Temple's inequality for a linear rotor in an axial field

(a) A linear rotor has H = L² + V with V = cos θ, in units of its rotational constant. E₀ is its lowest energy. Enclose E₀ from the mean and variance of H in simple states, with a proved bound on the next level.
(b) As in (a), with V = 2 cos θ.

Bounds are rounded outwards (lower ones down, upper ones up), and energy variances are rounded up. Gaps and percentages come from the rounded numbers as printed.

(a) The ground state has no node, so work among functions of θ alone. Here ∇²ψ = ψ″ + ψ′ cot θ, with weight sin θ. With c = cos θ ∈ [−1, 1], V = c.

Let E₁ be the next level in this sector. Without V, level n is n(n + 1). Since
  V + 1 = c + 1 ≥ 0
min–max gives E₁ ≥ 2 − 1 = 1.

If E₁ ≥ ρ, then (H − E₀)(H − ρ) ≥ 0, so a state of mean energy η < ρ and variance σ² gives Temple's bounds η − σ²/(ρ − η) ≤ E₀ ≤ η. Take ρ = 1.

For ψ = 1 − c/2, Hψ = −c²/2. Averaging over the normalized measure, ⟨cⁿ⁺²⟩/⟨cⁿ⟩ = (n + 1)/(n + 3) and odd moments vanish, so ⟨c²⟩ = 1/3 and ⟨c⁴⟩ = 1/5. Then
  ‖ψ‖² = ⟨c²/4 − c + 1⟩ = 1/12 + 1 = 13/12
  (ψ, Hψ) = ⟨c³/4 − c²/2⟩ = −1/6
  ‖Hψ‖² = ⟨c⁴/4⟩ = 1/20
so η = (−1/6)/(13/12) = −2/13 and σ² = (1/20)/(13/12) − (2/13)² = 19/845. Thus E₀ ≥ −2/13 − (19/845)/(1 + 2/13) = −13/75 > −0.173334.

For ψ = 1 − 19c/40 + 3c²/40, Hψ = 3c³/40 − c²/40 + c/20 − 3/20. With ⟨c⁶⟩ = 1/7 as well,
  ‖ψ‖² = ⟨9c⁴/1600 − 57c³/800 + 601c²/1600 − 19c/20 + 1⟩ = 9/8000 + 601/4800 + 1 = 3379/3000
  (ψ, Hψ) = ⟨9c⁵/1600 − 3c⁴/80 + 29c³/320 − 3c²/50 + 97c/800 − 3/20⟩ = −3/400 − 1/50 − 3/20 = −71/400
  ‖Hψ‖² = ⟨9c⁶/1600 − 3c⁵/800 + 13c⁴/1600 − c³/40 + c²/100 − 3c/200 + 9/400⟩ = 9/11200 + 13/8000 + 1/300 + 9/400 = 1187/42000
so η = (−71/400)/(3379/3000) = −1065/6758 and σ² = (1187/42000)/(3379/3000) − (1065/6758)² < 0.000258. Thus E₀ ≥ −1065/6758 − 0.000258/(1 + 1065/6758) > −0.157814.

So −0.157814 ≤ E₀ ≤ −0.157591, a gap of 0.026% of the zero-point energy (0.842). Numerically (uncertified) E₀ ≈ −0.1576635. On the same scale the lower bounds −0.173334 and −0.157814 miss it by 1.9% and 0.018%, and the upper bounds −0.153846 and −0.157591 by 0.45% and 0.0086%. With the numerical E₁ ≈ 2.091 for ρ, the last state would give about −0.1577057 (uncertified).

(b) With c = cos θ ∈ [−1, 1], V = 2c.

Without V, level n is n(n + 1). Since
  V + 2 = 2c + 2 = 2(c + 1) ≥ 0
min–max gives E₁ ≥ 2 − 2 = 0.

Take ρ = 0.

For ψ = 1 − 2c/3, (H + 1)ψ = 1 − 4c²/3. Averaging over the normalized measure, ⟨cⁿ⁺²⟩/⟨cⁿ⟩ = (n + 1)/(n + 3) and odd moments vanish, so ⟨c²⟩ = 1/3 and ⟨c⁴⟩ = 1/5. Then
  ‖ψ‖² = ⟨4c²/9 − 4c/3 + 1⟩ = 4/27 + 1 = 31/27
  (ψ, (H + 1)ψ) = ⟨8c³/9 − 4c²/3 − 2c/3 + 1⟩ = −4/9 + 1 = 5/9
  ‖(H + 1)ψ‖² = ⟨16c⁴/9 − 8c²/3 + 1⟩ = 16/45 − 8/9 + 1 = 7/15
so η = −1 + (5/9)/(31/27) = −16/31 and σ² = (7/15)/(31/27) − (15/31)² = 828/4805. Thus E₀ ≥ −16/31 − (828/4805)/(16/31) = −17/20 = −0.85.

For ψ = 1 − 9c/10 + 3c²/10, (H + 1)ψ = 3c³/5 + 3c²/10 − 7c/10 + 2/5. With ⟨c⁶⟩ = 1/7 as well,
  ‖ψ‖² = ⟨9c⁴/100 − 27c³/50 + 141c²/100 − 9c/5 + 1⟩ = 9/500 + 47/100 + 1 = 186/125
  (ψ, (H + 1)ψ) = ⟨9c⁵/50 − 9c⁴/20 + 3c³/25 + 21c²/20 − 53c/50 + 2/5⟩ = −9/100 + 7/20 + 2/5 = 33/50
  ‖(H + 1)ψ‖² = ⟨9c⁶/25 + 9c⁵/25 − 3c⁴/4 + 3c³/50 + 73c²/100 − 14c/25 + 4/25⟩ = 9/175 − 3/20 + 73/300 + 4/25 = 32/105
so η = −1 + (33/50)/(186/125) = −69/124 and σ² = (32/105)/(186/125) − (55/124)² < 0.00808. Thus E₀ ≥ −69/124 − 0.00808/(69/124) > −0.5710.

So −0.5710 ≤ E₀ ≤ −0.5564, a gap of 1.0% of the zero-point energy (1.44). Numerically (uncertified) E₀ ≈ −0.55729. On the same scale the lower bounds −0.8500 and −0.5710 miss it by 20% and 0.95%, and the upper bounds −0.5161 and −0.5564 by 2.9% and 0.062%. With the numerical E₁ ≈ 2.287 for ρ, the last state would give about −0.55929 (uncertified).